Three charged spinless bosons on a sphere

Three charged spinless bosons move on a continuous sphere of radius R = 2 bohr. In units of R and ħ²/mR², and with angular momenta l, H = Σ½lᵢ² + ΣV over three pairs, with V = 2/r along the chord r. E is the lowest level of symmetry F°.

Bounds are rounded outwards (lower ones down, upper ones up); a tiny safety margin can shift even round values. Gaps come from the printed numbers.

Shells l = 0, 1, 2, 3, … have energies 0, 1, 3, 6, … This symmetry first occurs in the configuration p³, and has 1, 1, 1, 2, 2, 1, 1, … multiplets at kinetic energies 3, 4, 6, 7, 8, 9, 11, … So r ≤ 2 gives E ≥ 3 + 3 × 1 = 6.

In Legendre polynomials 1/r = ΣPₖ and r = 4/3 − (4/5)P₁ − (4/21)P₂ − … By exchange symmetry and angular momentum J, that state and the first of some other symmetries have these numbers of pairs.
pair | J | ⟨1/r⟩ = ⟨P₀⟩ + ⟨P₁⟩ + … | ⟨r⟩ | F° | Dᵉ | P° | Sᵉ
s², symmetric | 0 | 1 | 4/3 | 0 | 0 | 1 | 3
sp, symmetric | 1 | 1 + 1/3 = 4/3 | 16/15 | 0 | 2 | 2 | 0
p², symmetric | 2 | 1 + 0 + 1/25 = 26/25 | 232/175 | 3 | 1 | 0 | 0
For F°, first order is 3 + 2 × (3.1200), so E ≤ 9.241. Bazley's V ≥ Π(ΠV⁻¹Π)⁻¹Π, with Π projecting on this configuration, puts 1/⟨r⟩ for ⟨1/r⟩, giving 3 + 2 × (2.2629) ≈ 7.526, but the untouched levels start at 4, so only that much is proved.

Projecting V + c on all products under a kinetic cut leaves the others above cut − 3c. For example 1/(V + 12.3) ≈ 0.0709 − 0.00769P₁ − 0.00609P₂ − 0.00499P₃ − … Against Rayleigh–Ritz there, relative to the Coulomb shift 4.84:
cut | multiplets | c | lower | upper | gap | time
7 | 3 | 0 | 7.000 | 8.215 | 25% | 6 ms
12 | 9 | 1.3 | 7.766 | 7.878 | 2.3% | 10 ms
18 | 19 | 3.3 | 7.794 | 7.851 | 1.2% | 40 ms
28 | 44 | 6.7 | 7.807 | 7.841 | 0.70% | 90 ms
45 | 89 | 12.3 | 7.815 | 7.835 | 0.41% | 0.39 s
At the last cut c = 0 would give 7.803. Altogether 7.815 ≤ E ≤ 7.835. In the trial state's main configurations, the projected (and trial) state has weight 0.728 (0.719) in p³, 0.204 (0.207) in spd, 0.031 (0.033) in pd², 0.023 (0.025) in s²f and 0.009 (0.011) in p²f, and its pairs average P₁ ≈ −0.258 (−0.261), P₂ ≈ −0.013 (−0.016) and P₃ ≈ −0.002 (−0.002).

The same method encloses those other symmetries' lowest levels.
symmetry | first in | first order | lowest level | against E
Dᵉ | sp² | 2 + 2 × (2.6667 + 1.0400) ≈ 9.413 | [7.315, 7.343] | 0.472 to 0.520 below
P° | s²p | 1 + 2 × (1.0000 + 2.6667) ≈ 8.333 | [6.693, 6.735] | 1.080 to 1.142 below
Sᵉ | s³ | 0 + 2 × (3.0000) ≈ 6.000 | [4.860, 4.880] | 2.935 to 2.975 below